# Selected configuration interaction with a rigorous bound on everything left out: 5 electrons in 5 orbitals of the radical [CH2]C#CC

The radical C₄H₅ (SMILES [CH2]C#CC, with its heavy atoms numbered from the left). Bond lengths in Å: C2–C3 1.22; C3–C4 1.44. We keep 5 electrons in 5 localized ROHF/6-31G* orbitals of the doublet, and freeze the other 24. Filled in the mean field: 1 = σ(C3–C4), 2 = π(C2–C3). Half filled: 3 = p(C1) − p(C3). Empty: 4 = π*(C2–C3), 5 = σ*(C3–C4). The exchange integrals (pq|pq) listed below are rounded up, to keep the repulsion positive.

H = Σ h_pq E_pq + ½ Σ (pq|rs) (E_pq E_rs − δ_qr E_ps), where E_pq = a†_p↑ a_q↑ + a†_p↓ a_q↓. It is defined by these rounded integrals, in millihartree, with h_pq = h_qp and (pq|rs) = (qp|rs) = (rs|pq). Any others are zero.
h11 = −2418, h22 = −1809, h33 = −1339, h44 = −1419, h55 = −1310, h15 = −182, h23 = 152, h24 = 84, h34 = −221
(11|11) = 727, (11|22) = 336, (11|33) = 225, (11|44) = 381, (11|55) = 666, (22|22) = 444, (22|33) = 322, (22|44) = 456, (22|55) = 327, (33|33) = 441, (33|44) = 335, (33|55) = 218, (44|44) = 492, (44|55) = 371, (55|55) = 667
(12|12) = 15, (13|13) = 9, (14|14) = 26, (15|15) = 151, (23|23) = 71, (24|24) = 109, (25|25) = 10, (34|34) = 66, (35|35) = 6, (45|45) = 22
(11|15) = 22, (11|23) = −94, (11|24) = −89, (11|34) = 99, (22|15) = 69, (22|23) = −41, (22|24) = 41, (22|34) = 33, (33|15) = 36, (33|23) = 66, (33|24) = 5, (33|34) = −66, (44|15) = 83, (44|23) = −43, (44|24) = 34, (44|34) = 40, (55|15) = −3, (55|23) = −91, (55|24) = −84, (55|34) = 95
(12|13) = −11, (12|14) = −18, (12|25) = 11, (12|35) = −8, (12|45) = −16, (13|14) = 14, (13|25) = −8, (13|35) = 6, (13|45) = 12, (14|25) = −14, (14|35) = 11, (14|45) = 22, (15|23) = −26, (15|24) = −27, (15|34) = 27, (23|24) = 30, (23|34) = −62, (24|34) = −31, (25|35) = −7, (25|45) = −14, (35|45) = 11

Proved bounds are rounded outwards, and the gaps between them come from the printed numbers. Means, estimates and other approximate numbers below are rounded one at a time, so a list of them can miss its exact total in the last digit, and one that shows as zero may just be small.

Let E be the lowest energy of 5 electrons with total spin 1/2. Diagonalizing H among a few configurations gives an upper bound, and second-order perturbation theory estimates what the others add. The aim is to turn that estimate into a lower bound, without using any matrix element between two of the others. Write n1 = E_11, T12 = E_12 + E_21 and so on.

## A cheap bound that depends only on the occupations

Let δn = n − (2, 2, 1, 0, 0), and let X_pq be δn_p for p = q and T_pq for p < q. Let W = ½ Σ (pq|rs) X_pq X_rs, summed over p ≤ q and r ≤ s. Then H − W is a one-electron operator, which is h plus the mean field's Hartree potential, less its Hartree energy and the self-interaction ½ Σ (pr|rq) E_pq:
H − W = −6666 − 531 δn1 − 251.5 δn2 − 100.5 δn3 + 232.5 δn4 + 466 δn5 + 7 T15 − 40 T23 + 2.5 T24 − 37.5 T34
Completing the square on each T in W leaves a screened repulsion between the δn alone. Rounded, with its diagonal lowered until an exact Cholesky factorization shows that W − W′ is a sum of squares, it is
W′ = 277 δn1² + 177.5 δn2² + 170 δn3² + 197 δn4² + 248 δn5² + 323 δn1 δn2 + 323 δn1 δn3 + 358 δn1 δn4 + 497 δn1 δn5 + 347 δn2 δn3 + 365 δn2 δn4 + 324 δn2 δn5 + 360 δn3 δn4 + 323 δn3 δn5 + 361 δn4 δn5
Squaring a_p ± a_q and its adjoint shows that ±T_pq is at most n_p + n_q, at most 4 − n_p − n_q, and so at most 2. Bound each T in H − W by the first of these if the mean field puts fewer than two electrons in p and q, by the second if it puts more, and otherwise by 2. Then H ≥ M, where
M = −6762.5 − 531 δn1 − 211.5 δn2 − 98 δn3 + 195 δn4 + 466 δn5 + W′

From here on, write the occupations in a row, and measure energies from that of the mean-field determinant 22100, which is −6294. M is −468.5 there, so it is a poor bound by itself. But it is positive for most occupations, and only four of the 51 ways to occupy the orbitals with this spin have M ≤ 0:
22100: −468.5, 22010: −168.5, 21200: −354.5, 21110: −52.5

## Completing the square on the coupling

Let P project on some chosen occupations, with all their spin couplings, and Q on the rest. Take an energy L below the M of all the rest, and let D = Q (M − L) Q and C = Q H P. Then
H − L = (D + C)† D⁻¹ (D + C) + Q (H − M) Q + [P (H − L) P − C† D⁻¹ C].
The first two terms are nonnegative, so E ≥ L whenever the small matrix in brackets is. That matrix is second-order perturbation theory, with M in its denominators in place of the true energies. In each round below, the matrix in brackets was checked to be positive in exact arithmetic, and the upper bound, which is the lowest eigenvalue of PHP rounded up, was checked too. We stop if the two bounds differ by less than 1 millihartree plus 12% of the upper bound's size. Start with P as the occupations just listed.

## Round 1

P has five states. The upper bound is −13.7, and the highest L that works is −66.9. The lowest eigenvector x of the matrix in brackets has its main weights of about 0.98 on 22100 and 0.02 on 21110.
For the main occupations outside P, the table shows the length v of the part of Hx that has them, the mean energy H̄ of that part, and how much it lowers the energy of x in perturbation theory and in the bound. The table has up to ten of them, those for which its last column is largest.

| occupations | v | H̄ | M | v²/(H̄ − L) | v²/(M − L) |
| --- | --- | --- | --- | --- | --- |
| 21020 | 22.6 | 962 | 263.5 | 0.5 | 1.5 |
| 20210 | 24.2 | 751 | 64.5 | 0.7 | 4.5 |
| 20120 | 118.5 | 1017 | 382.5 | 13.0 | 31.2 |
| 12101 | 9.9 | 893 | 556.5 | 0.1 | 0.2 |
| 12011 | 28.1 | 1556 | 859.5 | 0.5 | 0.9 |
| 11201 | 28.5 | 1394 | 669.5 | 0.6 | 1.1 |
| 11111 | 46.5 | 1665 | 974.5 | 1.2 | 2.1 |
| 02120 | 25.4 | 2218 | 1447.5 | 0.3 | 0.4 |
| 02102 | 149.3 | 2119 | 1637.5 | 10.2 | 13.1 |
| 01112 | 22.7 | 2641 | 2057.5 | 0.2 | 0.2 |

Summed over everything outside P, with unrounded values, the energy of x is lowered by about 27.4 in perturbation theory and by 55.4 in the bound.
In the table, the difference is largest for 20210 and 20120, so move those into P.

## Round 2

P has seven states. The upper bound is −27.4, and the highest L that works is −48.5. The lowest eigenvector x of the matrix in brackets has its main weights of about 0.96 on 22100 and 0.02 on 21110.

| occupations | v | H̄ | M | v²/(H̄ − L) | v²/(M − L) |
| --- | --- | --- | --- | --- | --- |
| 21020 | 33.4 | 962 | 263.5 | 1.1 | 3.6 |
| 12101 | 10.5 | 892 | 556.5 | 0.1 | 0.2 |
| 12011 | 29.9 | 1557 | 859.5 | 0.6 | 1.0 |
| 11201 | 28.1 | 1385 | 669.5 | 0.6 | 1.1 |
| 11111 | 42.4 | 1605 | 974.5 | 1.1 | 1.8 |
| 02210 | 11.3 | 2017 | 1163.5 | 0.1 | 0.1 |
| 02120 | 23.1 | 2218 | 1447.5 | 0.2 | 0.4 |
| 02102 | 147.8 | 2119 | 1637.5 | 10.1 | 13.0 |
| 01112 | 22.9 | 2641 | 2057.5 | 0.2 | 0.2 |
| 00122 | 18.1 | 3130 | 2496.5 | 0.1 | 0.1 |

Summed over everything outside P, with unrounded values, the energy of x is lowered by about 14.2 in perturbation theory and by 21.5 in the bound.
In the table, the difference is largest for 21020, 11111 and 02102, so move those into P.

## Round 3

P has 14 states. The upper bound is −39.4, and the highest L that works is −43.2. The lowest eigenvector x of the matrix in brackets has its main weights of about 0.94 on 22100 and 0.03 on 21110.

Summed over everything outside P, with unrounded values, the energy of x is lowered by about 2.3 in perturbation theory and by 3.8 in the bound.
The two bounds are now close, so stop here.

## Result

So −6337.2 ≤ E ≤ −6333.4 is proved for this Hamiltonian. The window is 3.8 millihartree wide, against the 39.4 by which the upper bound lies below the mean-field determinant. Diagonalizing in floating point gives E ≈ −6335.8, which isn't part of the proof.

# The same method for 6 electrons in 5 orbitals of carbonyl ylide with its C3–H7 bond stretched to 2.40 Å

Carbonyl ylide (C₂H₄O, SMILES C=[O+][CH2-], with its heavy atoms numbered from the left), with its C3–H7 bond stretched from 1.07 to 2.40 Å. Bond lengths in Å: C1–O, O–C3 1.29; C3–H6 1.08. We keep 6 electrons in 5 localized RHF/6-31G orbitals, and freeze the other 18. Filled in the mean field: 1 = σ(C3–H6), 2 = π(C1–O–C3), 3 = σ(C3–H7). Empty: 4 = σ*(C3–H7), 5 = σ*(C3–H6). The exchange integrals (pq|pq) listed below are rounded up, to keep the repulsion positive.

H = Σ h_pq E_pq + ½ Σ (pq|rs) (E_pq E_rs − δ_qr E_ps), where E_pq = a†_p↑ a_q↑ + a†_p↓ a_q↓. It is defined by these rounded integrals, in millihartree, with h_pq = h_qp and (pq|rs) = (qp|rs) = (rs|pq). Any others are zero.
h11 = −2685, h22 = −2341, h33 = −1881, h44 = −1855, h55 = −1707, h13 = −15, h14 = −1, h15 = −224, h34 = −406, h35 = −18, h45 = 2
(11|11) = 684, (11|22) = 301, (11|33) = 321, (11|44) = 349, (11|55) = 634, (22|22) = 598, (22|33) = 239, (22|44) = 275, (22|55) = 296, (33|33) = 424, (33|44) = 441, (33|55) = 307, (44|44) = 486, (44|55) = 334, (55|55) = 643
(12|12) = 8, (13|13) = 27, (14|14) = 25, (15|15) = 147, (23|23) = 3, (24|24) = 5, (25|25) = 4, (34|34) = 177, (35|35) = 23, (45|45) = 20
(11|13) = −35, (11|14) = −26, (11|15) = 32, (11|34) = 134, (11|35) = 44, (11|45) = −17, (22|13) = −2, (22|14) = −5, (22|15) = 48, (22|34) = 83, (22|35) = −10, (22|45) = −33, (33|13) = 29, (33|14) = 24, (33|15) = 47, (33|34) = −1, (33|35) = −20, (44|13) = 30, (44|14) = 24, (44|15) = 71, (44|34) = 12, (44|35) = −25, (44|45) = −8, (55|13) = −41, (55|14) = −26, (55|15) = −15, (55|34) = 124, (55|35) = 47, (55|45) = −18
(12|23) = 2, (12|24) = 2, (12|25) = 4, (13|14) = 24, (13|15) = 28, (13|34) = 9, (13|35) = −6, (13|45) = 6, (14|15) = 11, (14|34) = 11, (14|35) = 1, (14|45) = 10, (15|34) = 40, (15|35) = −29, (15|45) = −20, (23|24) = 3, (23|25) = 1, (34|35) = 12, (34|45) = −28, (35|45) = 11

Let E be the lowest energy of 6 electrons with total spin 0.

## A cheap bound that depends only on the occupations

Let δn = n − (2, 2, 2, 0, 0), and let X_pq be δn_p for p = q and T_pq for p < q. Let W = ½ Σ (pq|rs) X_pq X_rs, summed over p ≤ q and r ≤ s. Then H − W is a one-electron operator, which is h plus the mean field's Hartree potential, less its Hartree energy and the self-interaction ½ Σ (pr|rq) E_pq:
H − W = −9121 − 518.5 δn1 − 374 δn2 − 240 δn3 − 81.5 δn4 + 348.5 δn5 − 20 T13 − 9.5 T14 + 17.5 T15 + 1.5 T34 − 4 T35 − 96.5 T45
Completing the square on each T in W leaves a screened repulsion between the δn alone. Rounded, with its diagonal lowered until an exact Cholesky factorization shows that W − W′ is a sum of squares, it is
W′ = 209.5 δn1² + 261 δn2² + 188.5 δn3² + 207 δn4² + 201 δn5² + 234 δn1 δn2 + 377 δn1 δn3 + 388 δn1 δn4 + 398 δn1 δn5 + 231 δn2 δn3 + 246 δn2 δn4 + 227 δn2 δn5 + 388 δn3 δn4 + 368 δn3 δn5 + 379 δn4 δn5
Squaring a_p ± a_q and its adjoint shows that ±T_pq is at most n_p + n_q, at most 4 − n_p − n_q, and so at most 2. Bound each T in H − W by the first of these if the mean field puts fewer than two electrons in p and q, by the second if it puts more, and otherwise by 2. Then H ≥ M, where
M = −9186 − 498.5 δn1 − 374 δn2 − 220 δn3 − 178 δn4 + 252 δn5 + W′

From here on, write the occupations in a row, and measure energies from that of the mean-field determinant 22200, which is −8740. M is −446 there, so it is a poor bound by itself. But it is positive for most occupations, and only six of the 45 ways to occupy the orbitals with this spin have M ≤ 0:
22200: −446, 22110: −396.5, 22020: −332, 21210: −28, 12210: −97, 12120: −32.5

## Completing the square on the coupling

In each round below, the matrix in brackets was checked to be positive in exact arithmetic, and the upper bound, which is the lowest eigenvalue of PHP rounded up, was checked too. Start with P as the occupations just listed.

## Round 1

P has six states. The upper bound is −71.3, and the highest L that works is −129.9. The lowest eigenvector x of the matrix in brackets has its main weights of about 0.78 on 22200 and 0.22 on 22020.

| occupations | v | H̄ | M | v²/(H̄ − L) | v²/(M − L) |
| --- | --- | --- | --- | --- | --- |
| 22101 | 23.6 | 699 | 47.5 | 0.7 | 3.1 |
| 22011 | 93.8 | 877 | 97 | 8.7 | 38.8 |
| 12111 | 38.4 | 1350 | 366.5 | 1.0 | 3.0 |
| 12102 | 36.1 | 1624 | 823.5 | 0.7 | 1.4 |
| 12021 | 24.0 | 1414 | 431 | 0.4 | 1.0 |
| 12012 | 15.2 | 1803 | 873 | 0.1 | 0.2 |
| 02220 | 12.2 | 1544 | 309 | 0.1 | 0.3 |
| 02202 | 130.2 | 1855 | 1105 | 8.5 | 13.7 |
| 02121 | 16.2 | 1680 | 742.5 | 0.1 | 0.3 |
| 02022 | 69.9 | 2223 | 1219 | 2.1 | 3.6 |

Summed over everything outside P, with unrounded values, the energy of x is lowered by about 22.7 in perturbation theory and by 66.0 in the bound.
In the table, the difference is largest for 22011, so move that into P.

## Round 2

P has seven states. The upper bound is −77.8, and the highest L that works is −104.8. The lowest eigenvector x of the matrix in brackets has its main weights of about 0.85 on 22200 and 0.14 on 22020.

| occupations | v | H̄ | M | v²/(H̄ − L) | v²/(M − L) |
| --- | --- | --- | --- | --- | --- |
| 22002 | 28.9 | 1805 | 584 | 0.4 | 1.2 |
| 12111 | 48.5 | 1390 | 366.5 | 1.6 | 5.0 |
| 12102 | 41.2 | 1624 | 823.5 | 1.0 | 1.8 |
| 12021 | 15.9 | 1414 | 431 | 0.2 | 0.5 |
| 12012 | 16.6 | 1803 | 873 | 0.1 | 0.3 |
| 02220 | 13.9 | 1544 | 309 | 0.1 | 0.5 |
| 02211 | 10.0 | 1489 | 678 | 0.1 | 0.1 |
| 02202 | 136.3 | 1855 | 1105 | 9.5 | 15.4 |
| 02121 | 10.8 | 1680 | 742.5 | 0.1 | 0.1 |
| 02022 | 54.9 | 2223 | 1219 | 1.3 | 2.3 |

Summed over everything outside P, with unrounded values, the energy of x is lowered by about 14.4 in perturbation theory and by 27.3 in the bound.
In the table, the difference is largest for 12111 and 02202, so move those into P.

## Round 3

P has ten states. The upper bound is −88.4, and the highest L that works is −98.0. The lowest eigenvector x of the matrix in brackets has its main weights of about 0.83 on 22200 and 0.16 on 22020.

Summed over everything outside P, with unrounded values, the energy of x is lowered by about 4.8 in perturbation theory and by 10.1 in the bound.
The two bounds are now close, so stop here.

## Result

So −8838.0 ≤ E ≤ −8828.4 is proved for this Hamiltonian. The window is 9.6 millihartree wide, against the 88.4 by which the upper bound lies below the mean-field determinant. Diagonalizing in floating point gives E ≈ −8833.2, which isn't part of the proof.

# The same method for 6 electrons in 5 orbitals of formaldehyde oxide

Formaldehyde oxide (CH₂O₂, SMILES C=[O+][O-], with its heavy atoms numbered from the left). Bond lengths in Å: C–O2 1.25; O2–O3 1.29. We keep 6 electrons in 5 localized RHF/6-31G* orbitals, and freeze the other 18. Filled in the mean field: 1 = σ(O2–O3), 2 = π(C–O2), 3 = p(O3). Empty: 4 = π*(C–O2), 5 = σ*(O2–O3). The exchange integrals (pq|pq) listed below are rounded up, to keep the repulsion positive.

H = Σ h_pq E_pq + ½ Σ (pq|rs) (E_pq E_rs − δ_qr E_ps), where E_pq = a†_p↑ a_q↑ + a†_p↓ a_q↓. It is defined by these rounded integrals, in units of 5 millihartree, with h_pq = h_qp and (pq|rs) = (qp|rs) = (rs|pq). Any others are zero.
h11 = −827, h22 = −594, h33 = −566, h44 = −452, h55 = −579, h15 = −17, h23 = −53, h24 = 106, h34 = −32
(11|11) = 176, (11|22) = 111, (11|33) = 109, (11|44) = 91, (11|55) = 151, (22|22) = 121, (22|33) = 67, (22|44) = 102, (22|55) = 93, (33|33) = 137, (33|44) = 68, (33|55) = 125, (44|44) = 103, (44|55) = 81, (55|55) = 155
(12|12) = 8, (13|13) = 6, (14|14) = 4, (15|15) = 41, (23|23) = 4, (24|24) = 30, (25|25) = 4, (34|34) = 14, (35|35) = 7, (45|45) = 3
(11|15) = 15, (11|23) = 12, (11|24) = −33, (11|34) = 8, (22|15) = 27, (22|23) = 3, (22|24) = −23, (22|34) = −9, (33|15) = −26, (33|23) = 7, (33|24) = −9, (33|34) = 26, (44|15) = 15, (44|23) = −2, (44|24) = −2, (44|34) = −10, (55|15) = −9, (55|23) = 10, (55|24) = −25, (55|34) = 18
(12|13) = 4, (12|14) = −4, (12|25) = 4, (12|35) = −1, (12|45) = −4, (13|14) = −1, (13|25) = 1, (13|35) = −5, (13|45) = −3, (14|25) = −3, (14|35) = −1, (14|45) = 2, (15|23) = 1, (15|24) = −13, (15|34) = −14, (23|24) = −8, (23|34) = 3, (24|34) = −5, (25|35) = 1, (25|45) = −2, (35|45) = 2

Let E be the lowest energy of 6 electrons with total spin 0.

## A cheap bound that depends only on the occupations

Let δn = n − (2, 2, 2, 0, 0), and let X_pq be δn_p for p = q and T_pq for p < q. Let W = ½ Σ (pq|rs) X_pq X_rs, summed over p ≤ q and r ≤ s. Then H − W is a one-electron operator, which is h plus the mean field's Hartree potential, less its Hartree energy and the self-interaction ½ Σ (pr|rq) E_pq:
H − W = −2528 − 152.5 δn1 − 79.5 δn2 − 24 δn3 − 7 δn4 + 54 δn5 + 11.5 T15 − 14 T23 − 10 T24 + 13.5 T34
Completing the square on each T in W leaves a screened repulsion between the δn alone. Rounded, with its diagonal lowered until an exact Cholesky factorization shows that W − W′ is a sum of squares, it is
W′ = 66 δn1² + 44 δn2² + 43 δn3² + 46.5 δn4² + 58.5 δn5² + 91 δn1 δn2 + 92 δn1 δn3 + 93 δn1 δn4 + 119 δn1 δn5 + 85 δn2 δn3 + 89 δn2 δn4 + 89 δn2 δn5 + 88 δn3 δn4 + 90 δn3 δn5 + 92 δn4 δn5
Squaring a_p ± a_q and its adjoint shows that ±T_pq is at most n_p + n_q, at most 4 − n_p − n_q, and so at most 2. Bound each T in H − W by the first of these if the mean field puts fewer than two electrons in p and q, by the second if it puts more, and otherwise by 2. Then H ≥ M, where
M = −2598 − 152.5 δn1 − 65.5 δn2 − 10 δn3 − 7 δn4 + 54 δn5 + W′

From here on, write the occupations in a row, and measure energies from that of the mean-field determinant 22200, which is −2428. M is −170 there, so it is a poor bound by itself. But it is positive for most occupations, and only twelve of the 45 ways to occupy the orbitals with this spin have M ≤ 0:
22200: −170, 22110: −165.5, 22101: −94.5, 22020: −158, 22011: −90, 21210: −110, 21201: −37, 21120: −104.5, 21111: −34.5, 21021: −29, 20220: −47, 12210: −5

## Completing the square on the coupling

In each round below, the matrix in brackets was checked to be positive in exact arithmetic, and the upper bound, which is the lowest eigenvalue of PHP rounded up, was checked too. Start with P as the occupations just listed.

## Round 1

P has 13 states. The upper bound is −7.84, and the highest L that works is −36.42. The lowest eigenvector x of the matrix in brackets has its main weights of about 0.76 on 22200, 0.17 on 22110, 0.03 on 21120 and 0.02 on 20220.

| occupations | v | H̄ | M | v²/(H̄ − L) | v²/(M − L) |
| --- | --- | --- | --- | --- | --- |
| 22002 | 4.62 | 194.0 | 4 | 0.09 | 0.53 |
| 21102 | 2.71 | 231.0 | 61.5 | 0.03 | 0.08 |
| 12201 | 10.59 | 263.0 | 42 | 0.37 | 1.43 |
| 12111 | 46.55 | 305.7 | 47.5 | 6.33 | 25.82 |
| 11211 | 21.39 | 374.5 | 103 | 1.11 | 3.28 |
| 11121 | 13.49 | 382.5 | 109.5 | 0.43 | 1.25 |
| 02202 | 35.85 | 473.0 | 265 | 2.52 | 4.26 |
| 02112 | 16.98 | 492.0 | 271.5 | 0.55 | 0.94 |
| 02022 | 4.57 | 587.0 | 281 | 0.03 | 0.07 |
| 01122 | 7.52 | 574.0 | 334.5 | 0.09 | 0.15 |

Summed over everything outside P, with unrounded values, the energy of x is lowered by about 11.68 in perturbation theory and by 38.05 in the bound.
In the table, the difference is largest for 12111, so move that into P.

## Round 2

P has 15 states. The upper bound is −10.94, and the highest L that works is −26.21. The lowest eigenvector x of the matrix in brackets has its main weights of about 0.81 on 22200, 0.03 on 22110, 0.08 on 22020, 0.04 on 21120, 0.02 on 20220 and 0.02 on 12111.

| occupations | v | H̄ | M | v²/(H̄ − L) | v²/(M − L) |
| --- | --- | --- | --- | --- | --- |
| 22002 | 5.58 | 194.0 | 4 | 0.14 | 1.03 |
| 21102 | 2.92 | 231.0 | 61.5 | 0.03 | 0.10 |
| 12201 | 6.86 | 263.0 | 42 | 0.16 | 0.69 |
| 12021 | 31.81 | 427.0 | 56 | 2.23 | 12.31 |
| 11211 | 19.47 | 375.0 | 103 | 0.94 | 2.93 |
| 11121 | 12.61 | 381.0 | 109.5 | 0.39 | 1.17 |
| 10221 | 5.34 | 454.0 | 167 | 0.06 | 0.15 |
| 02202 | 33.79 | 473.0 | 265 | 2.29 | 3.92 |
| 02022 | 15.23 | 587.0 | 281 | 0.38 | 0.76 |
| 01122 | 6.31 | 574.0 | 334.5 | 0.07 | 0.11 |

Summed over everything outside P, with unrounded values, the energy of x is lowered by about 6.84 in perturbation theory and by 23.46 in the bound.
In the table, the difference is largest for 12021, so move that into P.

## Round 3

P has 16 states. The upper bound is −11.26, and the highest L that works is −22.77. The lowest eigenvector x of the matrix in brackets has its main weights of about 0.89 on 22200, 0.03 on 22110, 0.02 on 22020, 0.03 on 21120 and 0.02 on 20220.

| occupations | v | H̄ | M | v²/(H̄ − L) | v²/(M − L) |
| --- | --- | --- | --- | --- | --- |
| 22002 | 6.10 | 194.0 | 4 | 0.17 | 1.39 |
| 21102 | 2.75 | 231.0 | 61.5 | 0.03 | 0.09 |
| 12201 | 7.10 | 263.0 | 42 | 0.18 | 0.78 |
| 11211 | 20.50 | 373.8 | 103 | 1.06 | 3.34 |
| 11121 | 12.09 | 381.8 | 109.5 | 0.36 | 1.11 |
| 10221 | 5.14 | 454.0 | 167 | 0.06 | 0.14 |
| 02202 | 36.22 | 473.0 | 265 | 2.65 | 4.56 |
| 02112 | 6.09 | 492.0 | 271.5 | 0.07 | 0.13 |
| 02022 | 5.00 | 587.0 | 281 | 0.04 | 0.08 |
| 00222 | 6.28 | 677.0 | 392 | 0.06 | 0.10 |

Summed over everything outside P, with unrounded values, the energy of x is lowered by about 4.77 in perturbation theory and by 11.92 in the bound.
In the table, the difference is largest for 22002, 12201, 11211, 11121 and 02202, so move those into P.

## Round 4

P has 23 states. The upper bound is −15.62, and the highest L that works is −16.57. The lowest eigenvector x of the matrix in brackets has its main weights of about 0.89 on 22200, 0.02 on 22110, 0.02 on 21120 and 0.03 on 20220.

Summed over everything outside P, with unrounded values, the energy of x is lowered by about 0.49 in perturbation theory and by 1.01 in the bound.
The two bounds are now close, so stop here.

## Result

So −2444.57 ≤ E ≤ −2443.62 is proved for this Hamiltonian. The window is 0.95 wide (about 4.8 millihartree), against the 15.62 by which the upper bound lies below the mean-field determinant. Diagonalizing in floating point gives E ≈ −2444.06, which isn't part of the proof.